Chiral XY chain with a biquadratic coupling in the potential 0.6(1 − cos x) + 0.2(1 − cos 3x)

An infinite classical chain has planar spins at angles xᵢ, and H = Σ [W(xᵢ₊₁ − xᵢ) + V(xᵢ)], with W(d) = 1 − cos(d − a) + 0.5(1 − cos 2d) and V(x) = 0.6(1 − cos x) + 0.2(1 − cos 3x). Bound the least energy per site, E₀, over all configurations and mean twists, for a = 30°, 75°, 80°, 110°, 140° and 155°.

Bounds are rounded outwards (lower ones down, upper ones up). Gaps come from the printed bounds.

Give the link from x to y the energy W(y − x) + (V(x) + V(y))/2 + u(y) − u(x). For any bounded u the last two terms telescope, so the cheapest link bounds E₀ from below. The symmetry (x, y) → (−y, −x) allows an odd u, so take u = Σ bₘ sin mx, with m = 1 to n. A linear program chooses the bₘ, and interval arithmetic on a refined grid, with a bound on the curvature between its points, proves each minimum. By periodicity only |y − x − a| ≤ π matters.

For a = 30°, the trial state, from a search of periodic ones, has every x = 0°. It gives E₀ ≤ 0.13398, while states with mean steps of 51.4° and 60° lie 510% and 596% higher (such comparisons use unrounded energies, and omit rivals with periods over 7 sites, which can lie closer or slightly lower). With u = 0 a cheapest link runs from about −4° to 4°, and changes sin x by 0.14, which a chain cannot do on average. Percentages are relative to the upper bound.

n | bₘ | lower bound | gap
0 | – | 0.0979 | 27%
1 | 0.5 | 0.13397 | 0.0075%

For a = 75°, the trial state has every x = 0°. It gives E₀ ≤ 0.74119, while states with mean steps of 51.4° and 60° lie 37% and 44% higher. With u = 0 a cheapest link runs from about −10° to 10°, and changes sin x by 0.35.

n | bₘ | lower bound | gap
0 | – | 0.579 | 22%
1 | 0.56 | 0.7125 | 3.9%
2 | 0.6, 0.2 | 0.74097 | 0.030%

For a = 80°, the trial state has every x = 0°. It gives E₀ ≤ 0.82636, while states with mean steps of 51.4° and 60° lie 27% and 32% higher. With u = 0 a cheapest link runs from about −10° to 10°, and changes sin x by 0.35.

n | bₘ | lower bound | gap
0 | – | 0.652 | 21%
1 | 0.48 | 0.7808 | 5.5%
2 | 0.5387, 0.2182 | 0.82631 | 0.0061%

For a = 110°, the trial state takes x = 0°, 145.5°, 316.6°, 464°, 616°, 763.4°, 934.5° and repeats 1080° further on, a mean step of 154.3°. It gives E₀ ≤ 1.23832, while states with mean steps of 120° and 102.9° lie 2.5% and 3.9% higher. With u = 0 a cheapest link runs from about −127° to 19°, and changes sin x by 1.1. A step is skipped if the linear program's unrounded optimum gains under 0.1% on the step before.

n | bₘ | lower bound | gap
0 | – | 1.052 | 15%
1 | 0.074 | 1.130 | 8.7%
2 | – | gains under 0.1% | –
3 | 0.068, −0.042, 0.065 | 1.2127 | 2.1%
5 | not listed | 1.2262 | 0.98%
8 | not listed | 1.23818 | 0.011%

For a = 140°, the trial state has 13 relaxed values of x (not listed) and repeats 2160° further on, a mean step of 166.2°. It gives E₀ ≤ 0.94069, while states with mean steps of 154.3° and 180° lie 5.2% and 5.8% higher. With u = 0 a cheapest link runs from about −133° to 24°, and changes sin x by 1.1.

n | bₘ | lower bound | gap
0 | – | 0.818 | 13%
1 | 0.046 | 0.8679 | 7.7%
2 | 0.0386, −0.0309 | 0.8695 | 7.6%
3 | 0.038, −0.050, 0.033 | 0.9220 | 2.0%
5 | not listed | 0.93102 | 1.0%
8 | not listed | 0.93885 | 0.20%

For a = 155°, the trial state has 23 relaxed values of x (not listed) and repeats 3960° further on, a mean step of 172.2°. It gives E₀ ≤ 0.84542, while states with mean steps of 180° and 154.3° lie 1.4% and 13% higher. With u = 0 a cheapest link runs from about −136° to 27°, and changes sin x by 1.1.

n | bₘ | lower bound | gap
0 | – | 0.7611 | 10%
1 | 0.033 | 0.7971 | 5.7%
2 | 0.0265, −0.0376 | 0.7987 | 5.5%
3 | 0.025, −0.058, 0.018 | 0.8291 | 1.9%
5 | not listed | 0.83671 | 1.0%
8 | not listed | 0.84307 | 0.28%

The lower bounds took 5 s.